Stark shift of FSrCl at 2 kV/cm

Treat FSrCl as a rigid rotor with principal axes a, b and c, ignoring nuclear spin. Its calculated dipole (B3LYP/def2-TZVPPD) is 2.37 D along the a axis and 5.28 D along the b axis. With no angular momentum about the field, a state is a function of the field's direction n = (x, y, z) in the frame (a, b, c). In GHz, with its rounded rotational constants, a coupling of 0.5034 per D·kV/cm and L = −i n×∇ on the unit sphere,

H = 24.2 L_x² + 1.84 L_y² + 1.71 L_z² − 2.39x − 5.32y.

Bound its lowest eigenvalue E, and how well 2 kV/cm orients the dipole. All claims are about this model, not about experiment.

Bounds, including derived ones and any figure marked "at least", are rounded outwards (lower ones down, upper ones up), and the field term's minimum is rounded down. Gaps and percentages come from the printed bounds.

The field term alone gives E ≥ −5.83220. To use the kinetic energy, take Barta's bound E ≥ min Hψ/ψ with ψ = exp(k·n). The linear part of this local energy is (3.55k_x − 2.39)x + (25.91k_y − 5.32)y, when k_z = 0, and the rest is −24.2(n×k)_x² − 1.84(n×k)_y² − 1.71(n×k)_z². Cancelling the linear part, with k ≈ (0.673, 0.205, 0), proves E ≥ −1.86. The better choice k = (0.4, 0.18, 0) has

Hψ/ψ ≈ −0.97x − 0.6562y − 0.0554x² + 0.2462xy − 0.2736y² − 1.0785z².

Add 1.079(x² + y² + z² − 1), which is zero, and complete the squares:

1.024(x + 0.1203y − 0.4738)² + 0.7906(y − 0.3412)² + 0.00052z² − 1.4009.

Done in exact fractions, this gives E ≥ −1.401.

From above, k = (0.58, 0.2, 0) has |⟨n⟩| = coth 2|k| − 1/(2|k|) = 0.373073, with |k| = 0.613514, and energy (0.373073/0.613514)(1.775·0.58² + 12.955·0.2² − 2.39·0.58 − 5.32·0.2). Hence E ≤ −0.8117.

For a convergent ladder, keep the spherical harmonics up to J, and within the rest replace the field term by its minimum, about −5.83220. That lowers H and leaves only shell J + 1 coupled; higher shells lie above 1.71(J + 2)(J + 3) − 5.83220. At J = 0 the coupled levels solve E = −2.39²/[3(−2.282 − E)] − 5.32²/[3(20.078 − E)], the rest of shell 1 lies at 20.208, and the bound is the least of all these.

J | lower | Ritz (upper) | gap/|E| | time
0 | −3.1 | 0 | 379% | 6 ms
1 | −0.830 | −0.791 | 4.8% | 8 ms
2 | −0.81892 | −0.81872 | 0.024% | 7 ms
3 | −0.81889003 | −0.81888947 | 6.8×10⁻⁵% | 6 ms
4 | −0.81888995 | −0.81888994 | 1.2×10⁻⁶% | 7 ms

So the exponentials miss E by 71% from below and 0.88% from above, and the ladder passes them at J = 1 and J = 2. Second-order perturbation theory, −(2.39²/3.55 + 5.32²/25.91)/3 = −0.9005, is too low by at least 0.081. Harmonic libration about the field, with quanta 4.466 and 15.44, gives half their sum less 5.83220, or 4.1208, too high by at least 4.9. Taken alone, the dipole along a gives [−0.48815, −0.48814] and the dipole along b gives [−0.36228, −0.36227]; their sum is too low by at least 0.031.

E is concave in the field, and its slope against the relative field is −√(2.39² + 5.32²)⟨cos⟩, for the angle between dipole and field. At 1.98 and 2.02 kV/cm it is at least −0.80386 and −0.83404, against at most −0.81888 midway. So (−0.80386 + 0.81888)/0.01 ≤ √(2.39² + 5.32²)⟨cos⟩ ≤ (−0.81888 + 0.83404)/0.01, and for FSrCl ⟨cos⟩ lies in [0.2575, 0.2600]. The last Ritz state has ⟨n⟩ = (0.355, 0.124, 0), uncertified, for a dipole along (0.41, 0.912, 0). The next eigenvalue of this H, 3.55 above E without a field, lies in [3.591339, 3.591340] by the last row's matrices, which is 4.41022 to 4.41023 above it.

Gaps and ratios use the printed bounds unless stated. Intermediate decimals and uncertified values are each rounded from full precision, but the libration estimate uses the printed ones. The comparisons with E use the table's best bounds, which are tighter than the worked exponentials'.